Four protons in the 0h11/2 shell with J = 0 and J = 10 pairing: bounds on the lowest I = 9 level

Four protons occupy one j = 11/2 orbit, a finite basis of 12 states, as in the simplest model of ¹⁵⁰Er on a ¹⁴⁶Gd core. In MeV,
H = −n₀ − 0.25 n₁₀,
where n_J counts the pairs of angular momentum J = 0, 2, …, 10. Bound E, the lowest of the two levels with total spin I = 9.

Bounds are rounded outwards (lower ones down, upper ones up), and the certificate's collected terms down. Gaps and percentages come from the printed numbers.

⟨H⟩ depends only on the mean n_J ≥ 0, so minimizing it under any conditions that every state obeys bounds E from below. There are 4·3/2 = 6 pairs, so E ≥ 6·(−1) = −6. Written as a sum over pairs, I² fixes X = 6 n₂ + 20 n₄ + 42 n₆ + 72 n₈ + 110 n₁₀ at I(I + 1) + 4·2·j(j + 1) = 90 + 286 = 376. These sum rules give −3.437, at n₀ = 142/55 and n₁₀ = 188/55.

The square of the rank-k multipole operator (k = 2, …, 11) can't be negative. Recoupled into pairs, it is G_k = 4 + 2 Σ R_k(J) n_J ≥ 0, with R_k(J) = −12{11/2 11/2 J; 11/2 11/2 k} (a 6j symbol). With v particles unpaired (the seniority), the quasi-spin Casimir gives n₀ = (4 − v)(10 − v)/24. Only v = 4 occurs here, so n₀ = 0.

Of these 11 inequalities the minimum violates six. Each step imposes the violated one that raises the bound most. Only the closest runners-up are named, and bounds come from the unrounded minima.
1. Imposing n₀ ≤ 0 gives E ≥ −0.818, at n₂ = 71/26 and n₁₀ = 85/26. In its place, G₃ (which was −4.1) would give −2.255, G₅ (which was −3.4) would give −2.267 and G₁₁ (which was −1.2) would give −2.737.
2. G₃ = 4 − (6006 n₀ + 3198 n₂ − 1058 n₄ − 2730 n₆ + 294 n₈ + 2574 n₁₀)/3003 is −1.71 there. Imposing G₃ ≥ 0 gives E ≥ −0.776, at n₂ ≈ 1.67, n₄ ≈ 1.23 and n₁₀ ≈ 3.10.
Now all 11 hold. For a certificate, subtract the conditions with rounded multipliers, collect terms, and give all 6 pairs the lowest coefficient:
H ≥ H − 0.992 (−n₀) − 0.0242 G₃ + 0.00245 (X − 376)
≥ −1.0180 + 0.0404 n₀ + 0.0404 n₂ + 0.0404 n₄ + 0.0809 n₆ + 0.1787 n₈ + 0.0402 n₁₀
≥ −1.0180 + 6·0.0402 ≥ −0.777. The unrounded certificate, which isn't printed, proves the stronger −0.776.
Leaving out one group at a time, the linear program falls to −1.976 without seniority and to −0.818 without the odd-rank G_k, and can spare the even-rank G_k.

Trial states in this sector bound E from above. One of greatest G₂, with n_J ≈ 0, 1.16, 0.75, 0.89, 0.92, 2.28, gives E ≤ −0.569. The best I = 9 vector in 11 determinants (20 ms), with n_J ≈ 0, 1.19, 0.62, 1.08, 0.82, 2.29, gives E ≤ −0.572. The best vector's excess of 0.205 MeV over −0.777 comes from the certificate's terms (multiplier times value in the unrounded state), led by 0.1385·0.823 for n₈ (56%), 0.0242·1.89 for G₃ (22%) and 0.0407·1.08 for n₆ (21%). The other 1% is rounding and smaller terms.

For O of the form a†a†a† (T1) or a†a†a (T2), the three-body terms of O†O + OO† ≥ 0 cancel, which leaves 28 matrix conditions on the n_J, of size ≤ 6. Step 2 violates six, above all T2 at rank 5/2. That one implies 47 n₀ + 26 n₂ + 34 n₄ + 99 n₆ + 144 n₈ − 72 n₁₀ ≥ 0, where step 2 has −138, and this cut alone gives −0.685. With all 28, a minimum (uncertified) has n_J ≈ 0, 1.44, 0.81, 0.64, 0.48, 2.64.
conditions | E ≥ | gap | time
sum rules | −3.437 | 287% | <1 ms
linear program | −0.776 | 20% | 1 ms
+ T1 | −0.776 | 20% | 20 ms
+ T2 | −0.660 | 8.8% | 50 ms
Gaps to the upper bound are shares of the 1 MeV spread of the pair energies. So −0.660 ≤ E ≤ −0.572 MeV, with the lower bound from the T2 row, whose own certificate isn't printed.

Nearby spins have these numbers of levels, two lower bounds and upper bound.
I | levels | linear program | + T1, T2 | E ≤
5 | 2 | −0.63 | −0.57 | −0.28
6 | 4 | −1.32 | −1.25 | −1.05
7 | 2 | −0.70 | −0.61 | −0.40
8 | 4 | −1.40 | −1.30 | −1.13
9 | 2 | −0.78 | −0.66 | −0.57
10 | 3 | −1.49 | −1.36 | −1.23
11 | 1 | −0.88 | −0.73 | −0.57
12 | 2 | −0.94 | −0.77 | −0.69
A further trial vector, of unrestricted spin, puts the ground state at or below −2.04. Run on all 15 possible spins, listed or not, the linear program proves that it has I = 0, the least bound among the rest being −1.49 at I = 10.